A two-electron InN quantum dot in a magnetic field

Two electrons move in a continuous plane with ħω₀ = 10 meV of parabolic confinement and a perpendicular field of 7 T. InN is modelled by one band with m* = 0.07, dielectric constant 15 and |g*| = 1.7, taking 1 hartree = 27211.4 meV and μ_B = 0.057884 meV/T as exact. Is the ground state a singlet or a triplet?

Bounds on ε, on energies and on the fields at which levels change order are rounded outwards (lower ones down, upper ones up). Percentages come from the printed bounds.

In meV, ½ħω_c = 0.057884 × 7/0.07 = 5.788400, ħω = √(10² + 5.788400²) = 11.55446, and the effective hartree is 27211.4 × 0.07/15² = 8.465769. So the relative motion is p² + r²/4 + λ/r with λ = √(8.465769/11.55446) = 0.8559697. If λ/r raises its lowest level of angular momentum m by ε, the energy is 11.55446(2 + m + ε) − 5.788400m, less 1.7 × 0.057884 × 7 = 0.688820 for the triplets of odd m. Only m ≥ 0 can win.

In the free state, Bazley gives ε ≥ min(λ/⟨r⟩, 2), and first order ε ≤ λ⟨r⟩/(2m + 1). The tangent 1/r ≥ 3/2a − r²/2a³ leaves an oscillator.
m | ⟨r⟩ | Bazley | a | tangent | first order
0 | √(π/2) | 0.682 | 1.6 | 0.8025 + 1(√0.5820 − 1), so 0.565 | 1.073
1 | (3/2)√(π/2) | 0.455 | 2.1 | 0.6114 + 2(√0.8151 − 1), so 0.417 | 0.537
2 | (15/8)√(π/2) | 0.364 | 2.5 | 0.5136 + 3(√0.8904 − 1), so 0.344 | 0.403

Now let f be that state times n powers of r. Rayleigh–Ritz gives upper bounds, and the inner projection λ/r ≥ λ|g⟩⟨g|r|g⟩⁻¹⟨g|, on the functions g = (free Hamiltonian − energy)f, gives lower ones.
m | at λ = 0 | simple bounds | n = 8
0 | 23.109 | [30.989, 35.507] | [33.26937, 33.26938]
1 | 28.186 | [33.443, 34.391] | [34.12566, 34.12567]
2 | 34.641 | [38.846, 39.298] | [39.19827, 39.19828]
The tangent at a = 2.9 puts m = 3 above 43.182 even with the Zeeman term, and rises by about 5.4 for each further m. So the ground state is the m = 0 singlet, with the m = 1 triplet 0.85628 to 0.85630 meV higher. Of the listed m, the simple bounds would leave m = 0 and 1 open.

The first five m have these energies at other fields, where a higher m may lie lower.
B (T) | ħω | λ | m = 0 | m = 1 | m = 2 | m = 3 | m = 4
0 | √(100 + 0²) = 10.00 | 0.9201 | [29.337, 29.338] | [35.508, 35.509] | [44.233, 44.234] | [53.557, 53.558] | [63.125, 63.126]
1.75 | √(100 + 1.4471²) = 10.104 | 0.9153 | [29.602, 29.603] | [34.231, 34.232] | [41.778, 41.779] | [49.583, 49.584] | [57.978, 57.979]
3.5 | √(100 + 2.894²) = 10.41 | 0.9018 | [30.381, 30.382] | [33.618, 33.619] | [40.174, 40.175] | [46.656, 46.657] | [54.075, 54.076]
10.5 | √(100 + 8.6826²) = 13.243 | 0.7995 | [37.484, 37.485] | [36.390, 36.391] | [40.493, 40.494] | [43.237, 43.238] | [48.331, 48.332]
14 | √(100 + 11.58²) = 15.30 | 0.7439 | [42.548, 42.549] | [39.809, 39.810] | [43.294, 43.295] | [44.792, 44.793] | [49.352, 49.353]
21 | √(100 + 17.37²) = 20.04 | 0.6500 | [54.024, 54.025] | [48.583, 48.584] | [51.454, 51.455] | [51.086, 51.087] | [55.207, 55.208]

These selected pairs of levels provably change order:
m | n | between (T) | width/upper end | time
0 and 1 | 2 | 8.425 and 8.479 | 0.64% | 0.33 s
0 and 1 | 3 | 8.4546 and 8.4572 | 0.031% | 0.30 s
0 and 1 | 4 | 8.45597 and 8.45614 | 0.0020% | 0.28 s
0 and 1 | 6 | 8.45605 and 8.45606 | 0.00012% | 0.31 s
1 and 3 | 8 | 33.55257 and 33.55258 | 3.0×10⁻⁵% | 0.35 s